An expectation value from energy bounds for a Morse-like well

(a) A particle on the line has H = −d²/dx² + V with V = 2e^(−4x) − 9e^(−2x) − 2e^(−x) (ħ²/2m = 1). E₀ is its lowest energy. Enclose ⟨e^(−2x)⟩₀, the average in the eigenstate of energy E₀.
(b) As in (a), with V = 2e^(−4x) − 9e^(−2x) − 4e^(−x).

Bounds are rounded outwards (lower ones down, upper ones up). Gaps and percentages come from the rounded numbers as printed.

(a) Put y = e^(−x) > 0, so that y′ = −y and V = 2y⁴ − 9y² − 2y.

If H + λO ≥ e, then E₀ + λ⟨O⟩₀ ≥ e. With an upper bound on E₀, each sign of λ bounds ⟨O⟩₀ from one side. Here O = y². Take ψ = φ = y⁵ e^(−4y), so that ψ′/φ = 4y − 5. Averaging over the normalized φ², ⟨yⁿ⁺¹⟩/⟨yⁿ⟩ = (n + 10)/8, so ⟨y⟩ = 5/4, ⟨y²⟩ = 55/32 and ⟨y⁴⟩ = 2145/512. Then
  kinetic = ⟨16y² − 40y + 25⟩ = 55/2 − 50 + 25 = 5/2
  potential = ⟨2y⁴ − 9y² − 2y⟩ = 2145/256 − 495/32 − 5/2 = −2455/256
and E₀ ≤ 5/2 − 2455/256 = −1815/256 < −7.08. That decimal is used below.

For real W(x), integrating ‖ψ′ + Wψ‖² by parts gives H = A†A + U, with A = d/dx + W and U = V + W′ − W². As A†A ≥ 0, H ≥ inf U, and a number lies under U if the difference can be written with no negative term.

With λ = 1, V becomes 2y⁴ − 8y² − 2y. For W = 211/100 − 141y²/100,
  W′ = 141y²/50 and W² = 19881y⁴/10000 − 29751y²/5000 + 44521/10000
  U = 119y⁴/10000 + 3851y²/5000 − 2y − 44521/10000
  U + 229/40 = (y − 1)²(119y²/10000 + 119y/5000 + 3777/110000) + (10609/13750)(y − 261/206)² ≥ 0
so H + O ≥ −229/40 > −5.73. Hence ⟨O⟩₀ ≥ (−229/40 + 7.08) = 271/200 > 1.35.

With λ = −1, V becomes 2y⁴ − 10y² − 2y. For W = 139/50 − 141y²/100,
  W′ = 141y²/50 and W² = 19881y⁴/10000 − 19599y²/2500 + 19321/2500
  U = 119y⁴/10000 + 1649y²/2500 − 2y − 19321/2500
  U + 1149/125 = (119/10000)(y² − 2)² + (442/625)(y − 625/442)² + 109/55250 ≥ 0
so H − O ≥ −1149/125 > −9.20. Hence ⟨O⟩₀ ≤ (−1149/125 + 7.08)/(−1) = 264/125 < 2.12.

So 1.35 ≤ ⟨e^(−2x)⟩₀ ≤ 2.12, a gap of 70% of the observable's standard deviation (1.10). Numerically (uncertified) ⟨e^(−2x)⟩₀ ≈ 1.741. On the same scale the lower bound misses it by 36%, and the upper by 34%.

(b) Put y = e^(−x) > 0, so that y′ = −y and V = 2y⁴ − 9y² − 4y.

Take ψ = φ = y⁶ e^(−9y/2), so that ψ′/φ = 9y/2 − 6. Averaging over the normalized φ², ⟨yⁿ⁺¹⟩/⟨yⁿ⟩ = (n + 12)/9, so ⟨y⟩ = 4/3, ⟨y²⟩ = 52/27 and ⟨y⁴⟩ = 3640/729. Then
  kinetic = ⟨81y²/4 − 54y + 36⟩ = 39 − 72 + 36 = 3
  potential = ⟨2y⁴ − 9y² − 4y⟩ = 7280/729 − 52/3 − 16/3 = −9244/729
and E₀ ≤ 3 − 9244/729 = −7057/729 < −9.680. That decimal is used below.

With λ = 1, V becomes 2y⁴ − 8y² − 4y. For W = 47/20 − 7y²/5,
  W′ = 14y²/5 and W² = 49y⁴/25 − 329y²/50 + 2209/400
  U = y⁴/25 + 69y²/50 − 4y − 2209/400
  U + 83/10 = y⁴/25 + 69y²/50 − 4y + 1111/400 = (y − 3/2)²(y²/25 + 3y/25 + 29/100) + (34/25)(y − 5/4)² ≥ 0
so H + O ≥ −83/10 = −8.3. Hence ⟨O⟩₀ ≥ (−83/10 + 9.68) = 69/50 = 1.38.

With λ = −1, V becomes 2y⁴ − 10y² − 4y. For W = 151/50 − 141y²/100,
  W′ = 141y²/50 and W² = 19881y⁴/10000 − 21291y²/2500 + 22801/2500
  U = 119y⁴/10000 + 3341y²/2500 − 4y − 22801/2500
  U + 145/12 = (y − 4/3)²(119y²/10000 + 119y/3750 + 2999/7500) + (y − 3/2)² + 167y/16875 + 139/67500 ≥ 0
so H − O ≥ −145/12 > −12.09. Hence ⟨O⟩₀ ≤ (−145/12 + 9.68)/(−1) = 721/300 < 2.41.

So 1.38 ≤ ⟨e^(−2x)⟩₀ ≤ 2.41, a gap of 90% of the observable's standard deviation (1.14). Numerically (uncertified) ⟨e^(−2x)⟩₀ ≈ 1.918. On the same scale the lower bound misses it by 47%, and the upper by 43%.